Order of two Bloch levels at X in a square lattice with plane group p4mm

A particle in the infinite continuum has H = −∇² + V, with

V = 0.2 C₁ − 0.2 C₂
C₁ = cos x + cos y
C₂ = cos 2x cos y + cos x cos 2y

Lengths are in units of a/2π and energies of (2πħ/a)²/2m, for a square of side a. Reciprocal vectors G = (h, j) have integer entries, and |G|² = h² + j².

At Bloch vector k = (1/2, 0), sector A is even under (x, y) → (−x, y) and (x, −y). Sector B is even under (x, −y), and odd under (−x, y). Bound their lowest levels, E_A and E_B, and Δ = E_B − E_A.

Bounds are rounded outwards (lower ones down, upper ones up). Percentages, and bounds on Δ for this V, come from the printed numbers.

Term by term V ≥ −(0.2×2 + 0.2×2) = −0.8, and subdividing the cell proves V ≥ v = −0.401.

Sector A has symmetrized waves of kinetic energy 0.25, 1.25, 2.25, …, of which eleven are needed.

function | kinetic energy t | mean square
f₁ = cos(x/2) | 0.25 | 1/2
f₂ = cos(x/2) cos y | 1.25 | 1/4
f₃ = cos(3x/2) | 2.25 | 1/2
f₄ = cos(3x/2) cos y | 3.25 | 1/4
f₅ = cos(x/2) cos 2y | 4.25 | 1/4
f₆ = cos(5x/2) | 6.25 | 1/2
f₇ = cos(3x/2) cos 2y | 6.25 | 1/4
f₈ = cos(5x/2) cos y | 7.25 | 1/4
f₉ = cos(x/2) cos 3y | 9.25 | 1/4
f₁₀ = cos(5x/2) cos 2y | 10.25 | 1/4
f₁₁ = cos(3x/2) cos 3y | 11.25 | 1/4

C₁f₁ = (1/2) f₁ + f₂ + (1/2) f₃
C₂f₁ = (1/2) f₄ + (1/2) f₅ + (1/2) f₇ + (1/2) f₈
Vf₁ = 0.1 f₁ + 0.2 f₂ + 0.1 f₃ − 0.1 f₄ − 0.1 f₅ − 0.1 f₇ − 0.1 f₈
C₁f₂ = (1/2) f₁ + (1/2) f₂ + (1/2) f₄ + (1/2) f₅
C₂f₂ = (1/4) f₂ + (1/4) f₃ + (1/4) f₄ + (1/4) f₆ + (1/4) f₇ + (1/4) f₉ + (1/4) f₁₀ + (1/4) f₁₁
Vf₂ = 0.1 f₁ + 0.05 f₂ − 0.05 f₃ + 0.05 f₄ + 0.1 f₅ − 0.05 f₆ − 0.05 f₇ − 0.05 f₉ − 0.05 f₁₀ − 0.05 f₁₁

So f₁ has energy θ = 0.25 + 0.1 = 0.35, and squared couplings (after normalization) w₂ = 0.2²/2 = 0.02, w₃ = 0.1² = 0.01, w₄ = 0.1²/2 = 0.005, w₅ = 0.1²/2 = 0.005, w₇ = 0.1²/2 = 0.005 and w₈ = 0.1²/2 = 0.005. Orthogonal to f₁ and f₂, H ≥ t + v ≥ 2.25 − 0.401 = 1.849. So E = 0.3157 is a lower bound if the Schur complement of H − E on f₁ and f₂ is nonnegative. Each other function lowers that by at most the product of its couplings over t + v − E, which leaves 1/2 × [[a, b], [b, c]], with
a = 0.0343 − 0.01/1.5333 − 0.005/2.5333 − 0.005/3.5333 − 0.005/5.5333 − 0.005/6.5333 ≥ 0.02272
c = 0.49215 − 0.0025/1.5333 − 0.00125/2.5333 − 0.005/3.5333 − 0.00375/5.5333 − 0.00125/8.5333 − 0.00125/9.5333 − 0.00125/10.5333 ≥ 0.48753
|b| = |0.1 + 0.005/1.5333 + 0.0025/2.5333 + 0.005/3.5333 − 0.0025/5.5333| ≤ 0.10522
As a > 0 and ac ≥ b², E_A ≥ 0.3157. From above, f₁ + u f₂ has energy (0.35 + 0.2 u + 0.65 u²)/(1 + 0.5 u²), and u = −0.21 gives E_A ≤ 0.3295.

Sector B starts at t = 0.25, 1.25, 2.25, …, of which eleven are needed.

function | t | mean square
g₁ = sin(x/2) | 0.25 | 1/2
g₂ = sin(x/2) cos y | 1.25 | 1/4
g₃ = sin(3x/2) | 2.25 | 1/2
g₄ = sin(3x/2) cos y | 3.25 | 1/4
g₅ = sin(x/2) cos 2y | 4.25 | 1/4
g₆ = sin(5x/2) | 6.25 | 1/2
g₇ = sin(3x/2) cos 2y | 6.25 | 1/4
g₈ = sin(5x/2) cos y | 7.25 | 1/4
g₉ = sin(x/2) cos 3y | 9.25 | 1/4
g₁₀ = sin(5x/2) cos 2y | 10.25 | 1/4
g₁₁ = sin(3x/2) cos 3y | 11.25 | 1/4

C₁g₁ = −(1/2) g₁ + g₂ + (1/2) g₃
C₂g₁ = −(1/2) g₄ − (1/2) g₅ + (1/2) g₇ + (1/2) g₈
Vg₁ = −0.1 g₁ + 0.2 g₂ + 0.1 g₃ + 0.1 g₄ + 0.1 g₅ − 0.1 g₇ − 0.1 g₈
C₁g₂ = (1/2) g₁ − (1/2) g₂ + (1/2) g₄ + (1/2) g₅
C₂g₂ = −(1/4) g₂ − (1/4) g₃ + (1/4) g₄ + (1/4) g₆ − (1/4) g₇ − (1/4) g₉ + (1/4) g₁₀ + (1/4) g₁₁
Vg₂ = 0.1 g₁ − 0.05 g₂ + 0.05 g₃ + 0.05 g₄ + 0.1 g₅ − 0.05 g₆ + 0.05 g₇ + 0.05 g₉ − 0.05 g₁₀ − 0.05 g₁₁

Here θ = 0.25 − 0.1 = 0.15, and w₂ = 0.2²/2 = 0.02, w₃ = 0.1² = 0.01, w₄ = 0.1²/2 = 0.005, w₅ = 0.1²/2 = 0.005, w₇ = 0.1²/2 = 0.005 and w₈ = 0.1²/2 = 0.005. Keeping g₁ and g₂, with E = 0.1224 below 2.25 − 0.401:
a = 0.0276 − 0.01/1.7266 − 0.005/2.7266 − 0.005/3.7266 − 0.005/5.7266 − 0.005/6.7266 ≥ 0.01701
c = 0.5388 − 0.0025/1.7266 − 0.00125/2.7266 − 0.005/3.7266 − 0.00375/5.7266 − 0.00125/8.7266 − 0.00125/9.7266 − 0.00125/10.7266 ≥ 0.5345
|b| = |0.1 − 0.005/1.7266 − 0.0025/2.7266 − 0.005/3.7266 + 0.0025/5.7266| ≤ 0.09529
As a > 0 and ac ≥ b², E_B ≥ 0.1224. From above, g₁ + u g₂ has energy (0.15 + 0.2 u + 0.6 u²)/(1 + 0.5 u²), and u = −0.19 gives E_B ≤ 0.1313.

So far −0.2071 ≤ Δ ≤ −0.1844, which already puts B lower. Now let P project on a sector's n functions of least kinetic energy, listed above or not. Ritz's upper bound ignores the rest. Schur's lower bound keeps the couplings to them, but lowers V to −0.401 among them. Aronszajn's lowers W = V + 0.401 ≥ 0 to WP(PWP)⁻¹PW, and also bounds the second level, which Temple's inequality needs.

sector | n | Ritz (upper) | Schur | Aronszajn | Temple | (upper − best lower)/splitting | time
A | 1 | 0.350 | 0.301 | 0.305 | 0.262 | 23% | 3 ms
A | 3 | 0.3233 | 0.3170 | 0.3172 | 0.3001 | 3.1% | 2 ms
A | 7 | 0.31849 | 0.31771 | 0.31772 | 0.31333 | 0.40% | 3 ms
A | 16 | 0.31776160 | 0.31776145 | 0.31776145 | 0.31775877 | 7.7×10⁻⁵% | 4 ms
B | 1 | 0.150 | 0.112 | 0.116 | 0.086 | 18% | 3 ms
B | 3 | 0.1275 | 0.1234 | 0.1235 | 0.1108 | 2.1% | 4 ms
B | 7 | 0.12449 | 0.12372 | 0.12373 | 0.11970 | 0.39% | 4 ms
B | 16 | 0.12376671 | 0.12376655 | 0.12376655 | 0.12376373 | 8.2×10⁻⁵% | 4 ms

Hence −0.19399505 ≤ Δ ≤ −0.19399474, and B is lower. Among all the levels at this k (uncertified), E_A is band 2 and E_B is band 1.

First-order perturbation theory gives Δ = −0.2. Second order gives 0.35 − 0.02/1 − 0.01/2 − 0.005/3 − 0.005/4 − 0.005/6 − 0.005/7 ≈ 0.3205 for A, which is provably too high, by about 1.4% of |Δ|. For B it gives 0.15 − 0.02/1 − 0.01/2 − 0.005/3 − 0.005/4 − 0.005/6 − 0.005/7 ≈ 0.1205, which is provably too low, by about 1.7% of |Δ|.

With λV in place of V, second order predicts Δ ≈ −0.2 λ.

λ | predicted | certified Δ
−1 | 0.200 | [0.193, 0.194]
0.25 | −0.0500 | [−0.0500, −0.0499]
0.5 | −0.100 | [−0.0993, −0.0992]
1 | −0.200 | [−0.194, −0.193]
2 | −0.400 | [−0.358, −0.357]
4 | −0.800 | [−0.568, −0.567]